Density-matrix bounds for H₂BNHCHCH₂ as the C1–C2 bond stretches, (6e, 6o)

The model geometry is planar Cs, with these bond lengths in Å: C1–C2 1.33; C2–N 1.38; B–N 1.39; C1–H1 1.07; C1–H2 1.08; C2–H3 1.08; N–H4 1.01; B–H5 1.17; B–H6 1.17. Angles: N–C2–C1 124°, B–N–C2 127°, H3–C2–C1 122°, H1–C1–C2 121°, H2–C1–C2 122°, H4–N–C2 112°, H5–B–N 119°, H6–B–N 119°. Dihedrals: B–N–C2–C1 180°, N–C2–C1–H1 180°, H5–B–N–C2 0°. From there C1–C2 is set to r = 1.1, 1.33, 1.6, 1.9, 2.3, 2.7 and 3.3 Å, the pieces moving rigidly. At each point H is the Coulomb Hamiltonian of 6 electrons in the 6 natural orbitals of a ¹A′ CASSCF/6-31G solution, with 12 inner orbitals (12 a′) kept full. This finite model is defined by its integrals in double precision, and its lower bounds say nothing about the continuum.

Orbitals at 1.33 Å (Cs labels; main atomic weights):
1 (a′): σ(C1–C2); C1 2p 38%, C2 2p 36%
2 (a″): π(C2–N, B–N); N 2p 75%, B 2p 15%
3 (a″): π(C1–C2); C1 2p 54%, C2 2p 41%
4 (a″): π*(C1–C2); C2 2p 50%, C1 2p 45%
5 (a″): π*(B–N); B 2p 61%, N 2p 17%, non-valence 22%
6 (a′): σ*(C1–C2); C1 2p 27%, C2 2s 25%, C2 2p 24%

E(r) is H's lowest singlet eigenvalue, in millihartree (mEh) from −158.305 hartree. The correlation energy will mean its depth below the restricted Hartree–Fock solution of H that is reached from Φ, the closed-shell determinant of these orbitals with most weight in that state. How do the lower bounds hold up along this path, and do MP2 or coupled cluster fall below them?

Energy bounds are rounded outwards (lower ones down, upper ones up), and MP2, CCSD and CCSD(T) energies towards E. The bounds' gaps, and the percentages that follow, come from the printed numbers.

⟨H⟩ is linear in the one- and two-electron density matrices (the moments), so its minimum under conditions that every state obeys is a lower bound, here certified in interval arithmetic. The minimizing moments are called the optimum. With annihilators a, occupations n = a†a and their total N, ⟨B†B⟩ ≥ 0 for any linear combination B of monomials aa (D), a†a† (Q) or a†a (G). For aaa (T1) or a†aa (T2), the three-electron terms cancel in ⟨B†B + BB†⟩ ≥ 0. The moments are spin-invariant, and obey the sum rules ⟨X(N − 6)⟩ = ⟨XS_z⟩ = 0 for X = 1 or a†a.

Full CI gives the trial state Ψ (¹A′), which is numerically exact, so the gaps below are the lower bounds' own slack.
r | natural occupations | weight of Φ | correlation energy | E ≤
1.1 Å | 1.99 1.98 1.96 0.04 0.02 0.01 | 0.96 | 54.1 | 46.065
1.33 Å | 1.98 1.98 1.93 0.07 0.02 0.02 | 0.94 | 70.6 | −71.173
1.6 Å | 1.98 1.96 1.86 0.14 0.04 0.02 | 0.90 | 95.4 | −33.144
1.9 Å | 1.98 1.92 1.72 0.28 0.08 0.02 | 0.82 | 130 | 48.032
2.3 Å | 1.97 1.78 1.43 0.56 0.23 0.03 | 0.63 | 174 | 129.548
2.7 Å | 1.97 1.52 1.18 0.81 0.48 0.03 | 0.42 | 189 | 167.454
3.3 Å | 1.98 1.22 1.05 0.95 0.78 0.03 | 0.26 | 201 | 182.390

Lower bounds, with each gap as a share of the correlation energy:
r | DQ | DQG | DQG+T1 | DQG+T1+T2
1.1 Å | −44.3 (167%) | 44.636 (2.6%) | 45.790 (0.51%) | 46.052 (0.024%)
1.33 Å | −203.6 (188%) | −73.71 (3.6%) | −71.748 (0.81%) | −71.225 (0.074%)
1.6 Å | −239 (216%) | −37.84 (4.9%) | −34.390 (1.3%) | −33.365 (0.23%)
1.9 Å | −262 (238%) | 40.05 (6.1%) | 45.86 (1.7%) | 47.444 (0.45%)
2.3 Å | −343 (272%) | 120.56 (5.2%) | 127.08 (1.4%) | 128.798 (0.43%)
2.7 Å | −395 (298%) | 159.71 (4.1%) | 165.784 (0.88%) | 167.057 (0.21%)
3.3 Å | −464 (322%) | 178.49 (1.9%) | 181.747 (0.32%) | 182.294 (0.048%)
mean seconds | 0.04 | 0.07 | 0.1 | 0.6

Next is the DQG optimum, uncertified. An eigenvalue is the least value of a condition's mean square over B with coefficients of norm 1 (– if above −10⁻⁵).
r | DQG gap | largest difference from Ψ's occupations | T1 eigenvalue | T2 eigenvalue | gap closed by T1
1.1 Å | 1.429 | 0.0019 | −0.0016 | −0.0031 | 81%
1.33 Å | 2.537 | 0.0058 | −0.0030 | −0.0053 | 77%
1.6 Å | 4.696 | 0.013 | −0.0064 | −0.0098 | 73%
1.9 Å | 7.982 | 0.010 | −0.012 | −0.019 | 73%
2.3 Å | 8.988 | 0.020 | −0.018 | −0.031 | 73%
2.7 Å | 7.744 | 0.044 | −0.035 | −0.058 | 78%
3.3 Å | 3.90 | 0.056 | −0.043 | −0.073 | 84%

At 1.33 Å, Ψ has the leading weights |222000⟩ 0.944, |220200⟩ 0.030, |121101⟩ 0.0092 (digits are occupations of that point's natural orbitals, in order). The DQG optimum violates T2, for example on orbitals 1 [σ(C1–C2)], 4 [π*(C1–C2)] and 6 [σ*(C1–C2)]. Take B₁ = a†₁↓a₄↑a₁↑ and B₂ = a†₆↓a₆↑a₄↑ (braces are anticommutators).
rounded mean of | Ψ | DQG
{B₁†, B₁} = n₁↑(1−n₁↓)n₄↑ + (1−n₁↑)n₁↓(1−n₄↑) = n₁↓ − n₁↑n₁↓ + n₁↑n₄↑ − n₁↓n₄↑ | 0.0063 | 0.0069
{B₂†, B₂} = n₄↑n₆↑(1−n₆↓) + (1−n₄↑)(1−n₆↑)n₆↓ | 0.0022 | 0.0010
{B₁†, B₂} = −[n₄↑ + (1−n₄↑)]a†₁↑a†₆↓a₆↑a₁↓ = −a†₁↑a†₆↓a₆↑a₁↓ | 0.0037 | 0.0037
In the last column the cross term's size exceeds the Cauchy–Schwarz limit √(0.0069×0.0010) = 0.0026. For B = B₁ − 2B₂, ⟨B†B + BB†⟩ = 0.0069 + 4×0.0010 − 4×0.0037 = −0.0039, against 0.0003 in Ψ. Alone, this 2×2 block gives E ≥ −73.40, closing 12% of the gap.

That optimum also violates T1, for example on orbitals 1 [σ(C1–C2)], 4 [π*(C1–C2)] and 6 [σ*(C1–C2)]. Take B₁ = a₆↑a₄↑a₁↓ and B₂ = a₆↑a₄↓a₁↑.
rounded mean of | Ψ | DQG
{B₁†, B₁} = n₁↓n₄↑n₆↑ + (1−n₁↓)(1−n₄↑)(1−n₆↑) = 1 − n₁↓ − n₄↑ − n₆↑ + n₁↓n₄↑ + n₁↓n₆↑ + n₄↑n₆↑ | 0.0022 | 0.0015
{B₂†, B₂} = n₁↑n₄↓n₆↑ + (1−n₁↑)(1−n₄↓)(1−n₆↑) | 0.0011 | 0.0011
{B₁†, B₂} = [n₆↑ + (1−n₆↑)]a†₁↓a†₄↑a₄↓a₁↑ = a†₁↓a†₄↑a₄↓a₁↑ | 0.0015 | 0.0020
In the last column the cross term's size exceeds the Cauchy–Schwarz limit √(0.0015×0.0011) = 0.0013. For B = B₁ − B₂, ⟨B†B + BB†⟩ = 0.0015 + 0.0011 − 2×0.0020 = −0.0014, against 0.0003 in Ψ. Alone, this 2×2 block gives E ≥ −73.69, closing 0.8% of the gap.

At 2.3 Å, where the DQG gap is largest in mEh, Ψ has the leading weights |222000⟩ 0.627, |220200⟩ 0.211, |211110⟩ 0.072. The DQG optimum violates T2, for example on orbitals 2 [σ(C1–C2)], 3 [π(C1–C2)], 4 [π*(C1–C2)] and 5 [σ*(C1–C2)]. Take B₁ = a†₃↓a₄↑a₂↑ and B₂ = a†₂↓a₅↑a₂↑.
rounded mean of | Ψ | DQG
{B₁†, B₁} = n₂↑(1−n₃↓)n₄↑ + (1−n₂↑)n₃↓(1−n₄↑) = n₃↓ − n₂↑n₃↓ + n₂↑n₄↑ − n₃↓n₄↑ | 0.259 | 0.272
{B₂†, B₂} = n₂↑(1−n₂↓)n₅↑ + (1−n₂↑)n₂↓(1−n₅↑) | 0.043 | 0.020
{B₁†, B₂} = −[n₂↑ + (1−n₂↑)]a†₂↓a†₄↑a₅↑a₃↓ = −a†₂↓a†₄↑a₅↑a₃↓ | 0.099 | 0.090
In the last column the cross term's size exceeds the Cauchy–Schwarz limit √(0.272×0.020) = 0.074. For B = B₁ − 3B₂, ⟨B†B + BB†⟩ = 0.272 + 9×0.020 − 6×0.090 = −0.088, against 0.052 in Ψ. Alone, this 2×2 block gives E ≥ 121.07, closing 5.7% of the gap.

That optimum also violates T1, for example on orbitals 2 [σ(C1–C2)], 3 [π(C1–C2)] and 5 [σ*(C1–C2)]. Take B₁ = a₃↓a₃↑a₂↑ and B₂ = a₅↓a₅↑a₂↑.
rounded mean of | Ψ | DQG
{B₁†, B₁} = n₂↑n₃↑n₃↓ + (1−n₂↑)(1−n₃↑)(1−n₃↓) = 1 − n₂↑ − n₃↑ − n₃↓ + n₂↑n₃↑ + n₂↑n₃↓ + n₃↑n₃↓ | 0.664 | 0.659
{B₂†, B₂} = n₂↑n₅↑n₅↓ + (1−n₂↑)(1−n₅↑)(1−n₅↓) | 0.002 | −0.002
{B₁†, B₂} = [n₂↑ + (1−n₂↑)]a†₃↑a†₃↓a₅↓a₅↑ = a†₃↑a†₃↓a₅↓a₅↑ | −0.034 | −0.065
The last column's −0.002 for B₂ is already impossible, and the cross term makes it worse. For B = B₁ + 6B₂, ⟨B†B + BB†⟩ = 0.659 − 36×0.002 − 12×0.065 = −0.193, against 0.328 in Ψ. Alone, this 2×2 block gives E ≥ 120.93, closing 4.1% of the gap.

At 3.3 Å, Ψ has the leading weights |222000⟩ 0.261, |211110⟩ 0.227, |220200⟩ 0.226. The DQG optimum violates T2, for example on orbitals 2 [σ(C1–C2)], 3 [π(C1–C2)], 4 [π*(C1–C2)] and 5 [σ*(C1–C2)]. Take B₁ = a†₃↓a₄↑a₂↑ and B₂ = a†₂↓a₅↑a₂↑.
rounded mean of | Ψ | DQG
{B₁†, B₁} = n₂↑(1−n₃↓)n₄↑ + (1−n₂↑)n₃↓(1−n₄↑) = n₃↓ − n₂↑n₃↓ + n₂↑n₄↑ − n₃↓n₄↑ | 0.373 | 0.454
{B₂†, B₂} = n₂↑(1−n₂↓)n₅↑ + (1−n₂↑)n₂↓(1−n₅↑) | 0.153 | 0.049
{B₁†, B₂} = −[n₂↑ + (1−n₂↑)]a†₂↓a†₄↑a₅↑a₃↓ = −a†₂↓a†₄↑a₅↑a₃↓ | 0.237 | 0.186
In the last column the cross term's size exceeds the Cauchy–Schwarz limit √(0.454×0.049) = 0.149. For B = B₁ − 2B₂, ⟨B†B + BB†⟩ = 0.454 + 4×0.049 − 4×0.186 = −0.094, against 0.037 in Ψ. Alone, this 2×2 block, the better of two tried, gives E ≥ 178.68, closing 4.9% of the gap.

MP2, CCSD (iterated from the CISD amplitudes) and CCSD(T) are floating-point values for the same H, on the restricted Hartree–Fock solution that Φ relaxes to. A value below a lower bound is marked with the first rung that shows it. A – means that the method was not run, the reference being too poor, or did not converge. Unmarked values lie above E.
r | HOMO–LUMO gap (hartree) | MP2 | CCSD | CCSD(T)
1.1 Å | 0.77 | 60.3 | 46.178 | 46.124
1.33 Å | 0.60 | −52.6 | −70.84 | −70.97
1.6 Å | 0.46 | −8.2 | −32.03 | −32.48
1.9 Å | 0.36 | 84.3 | 51.4 | 49.08
2.3 Å | 0.30 | 246.0 | 146.1 | 90.5 < DQG
2.7 Å | 0.32 | 334.5 | – | –
3.3 Å | 0.34 | 367.0 | – | –
CCSD(T) is below this H's exact energy at 2.3 Å, by at least 128.798 − 90.5 = 38.298 mEh (22% of the correlation energy).

One point's lower bound and another's upper bound enclose E(3.3 Å) − E(1.33 Å), which the trial energies put at 253.563.
conditions | at least | at most | width over that
DQG | 178.49 − (−71.173) = 249.663 | 182.390 − (−73.71) = 256.1 | 2.5%
DQG+T1 | 181.747 − (−71.173) = 252.92 | 182.390 − (−71.748) = 254.138 | 0.48%
DQG+T1+T2 | 182.294 − (−71.173) = 253.467 | 182.390 − (−71.225) = 253.615 | 0.058%
DQG proves that 1.33 Å is the lowest of these points in this orbital space, whereas DQ cannot rule out 1.6 Å, 1.9 Å, 2.3 Å, 2.7 Å or 3.3 Å.